The Hartree–Fock weight in s-indacene, from energy moments

s-Indacene, C₁₂H₈, has the SMILES C1=CC2=CC3=CC=CC3=CC2=C1, whose order numbers its heavy atoms. It is held planar, with these (y, z) in Å and their images under (y, z) → (−y, −z): C1 (0, 3.38), C2 (1.14, 2.57), C3 (0.73, 1.20), C4 (1.44, 0), C5 (0.72, −1.20), C6 (1.14, −2.56). Hydrogens lie on the outer bisectors, with C–H = 1.09 Å. Ĥ is the Coulomb Hamiltonian of 8 of its 12 valence π electrons (72 electrons in all are frozen) in 8 orbitals: π₃² π₄² π₅² π₆² of Hartree–Fock (RHF) in 6-31G, and the lowest 4 of the 6 virtual π combinations closest to the STO-3G space. Its rounded integrals define a finite-basis problem, not the continuum one. Energies are in mEh, with totals counted from E(RHF) = −458.821 Eh. The Fock levels are π₃ −380 (21% each on C10 and C4), π₄ −363 (22% each on C1 and C7), π₅ −258 (18% each on C1 and C7), π₆ −251 (17% each on C12 and C6), π₇ 46 (18% each on C12 and C6), π₈ 204 (26% each on C10 and C4), π₉ 322 (17% each on C11 and C5) and π₁₀ 359 (20% each on C1 and C7). Percentages are uncertified weights of orbitals on atoms and, below, of vectors in excitations i → a of the RHF determinant (only the largest are listed).

ψ is the lowest of 900 ¹Ag states (in C₂h), with energy E₀. Bound w = |⟨Φ|ψ⟩|², for the RHF determinant Φ, from its Lanczos coefficients a_k (diagonal) and b_k, which encode its energy moments, and a sharp floor under the second level. Bounds are rounded outwards. Widths are taken from the printed bounds; other table entries, intermediate steps and diagnostics use unrounded values.

As exceptions, (V/D)², the share of the variance and the share of the slack come from the printed numbers.

The second ¹Ag level (85% π₅ → π₇), rounded down, is β = 29. A verified Cholesky factorization of Ĥ − β plus a rank-one term proves that only ψ lies below it (this step needs the whole matrix, and is not timed below). So w is Φ's whole weight below 29. These are the heaviest excitations in ψ, each with the norm V and mean energy D of its part of ĤΦ, and the first-order weight (V/D)² (all uncertified):
excitation | coupling V | energy D | (V/D)² | weight in ψ
π₆² → π₇² | 69 | 309 | 0.050 | 0.047
π₅ π₆ → π₇ π₈ | 61 | 515 | 0.014 | 0.012
π₃ π₆ → π₇ π₉ | 49 | 678 | 0.0052 | 0.0064
π₄ π₆ → π₇ π₁₀ | 44 | 697 | 0.0040 | 0.0059
π₄² → π₇² | 37 | 521 | 0.0050 | 0.0038

Their V² make up 36% of the variance, b₁² = 198.17². With a₁ = 0, Cantelli's inequality gives w ≥ 29²/(29² + 198.17²) ≈ 0.020. Next, a₂ = 787.85, so the Ritz values are 393.925 ∓ √(393.925² + 198.17²) = −47.04 and 834.89. As E₀ is below the first, averaging (Ĥ − 834.89)² in Φ gives w ≤ (198.17² + 834.89²)/881.93² ≈ 0.947 (Gauss). For the other side, the pivots of the Lanczos matrix minus β start from d₁ = −29, with d₂ = 787.85 − 29 + 198.17²/29 = 2113.0. Closing the chain with a* = β + b₂²/d₂ = 29 + 389.06²/2113.0 = 100.6 makes β an eigenvalue, with the levels −136.8, 29 and 996.3 (Gauss–Radau) and the lowest eigenvector (1, −0.6903, 1.1311). No spectrum with these moments has less weight below β (Chebyshev–Markov–Stieltjes), so w ≥ 1/(1 + 0.6903² + 1.1311²) ≈ 0.362.

Repeating this for 10 steps (4 ms to find a_k and b_k), the lowest levels also enclose E₀ (Lehmann, Ritz). The last column uses the uncertified w = 0.8812:
k | a_k | b_k | d_k | a* | E₀ ≥ | E₀ ≤ | w ≥ | w ≤ | width/(1 − w)
1 | 0 | 198 | −29 | −1325 | −1354.2 | 0 | 0.020 | 1 | 8.2
2 | 788 | 389 | 2113 | 101 | −136.8 | −47.0 | 0.362 | 0.947 | 4.9
3 | 1098 | 647 | 997 | 449 | −81.6 | −55.1 | 0.629 | 0.921 | 2.5
4 | 1352 | 710 | 902 | 588 | −69.1 | −58.5 | 0.751 | 0.902 | 1.3
5 | 1737 | 797 | 1149 | 582 | −64.0 | −59.9 | 0.821 | 0.892 | 0.60
6 | 1747 | 824 | 1165 | 611 | −62.0 | −60.4 | 0.855 | 0.887 | 0.27
7 | 1669 | 762 | 1058 | 577 | −61.22 | −60.60 | 0.870 | 0.884 | 0.12
8 | 1537 | 727 | 960 | 580 | −60.95 | −60.69 | 0.8762 | 0.8823 | 0.051
9 | 1573 | 684 | 993 | 501 | −60.824 | −60.733 | 0.8791 | 0.8817 | 0.022
10 | 1470 | 648 | 969 | 462 | −60.778 | −60.745 | 0.88044 | 0.88140 | 0.0081

At k = 3, 86% of the slack is in the lower bound, whose spectrum puts 0.32 at 29. The true second level has 3.0×10⁻⁵, and the heaviest excited levels have 0.026 at 140 (43% π₃ → π₇), 0.011 at 200 (72% π₅² → π₇²) and 0.014 at 261 (38% π₃ → π₇), uncertified. Lowering β to −16 or −43 would leave w ≥ 0.290 or 0.024. Knowing E₀ = −60.75 would give Eckart's w ≥ 29/89.75 ≈ 0.323, and Gordon's w ≤ 1/(1 + (60.75/198.17)²) ≈ 0.915, and then [0.777, 0.894] at k = 2, [0.842, 0.886] at k = 3 and [0.866, 0.883] at k = 4.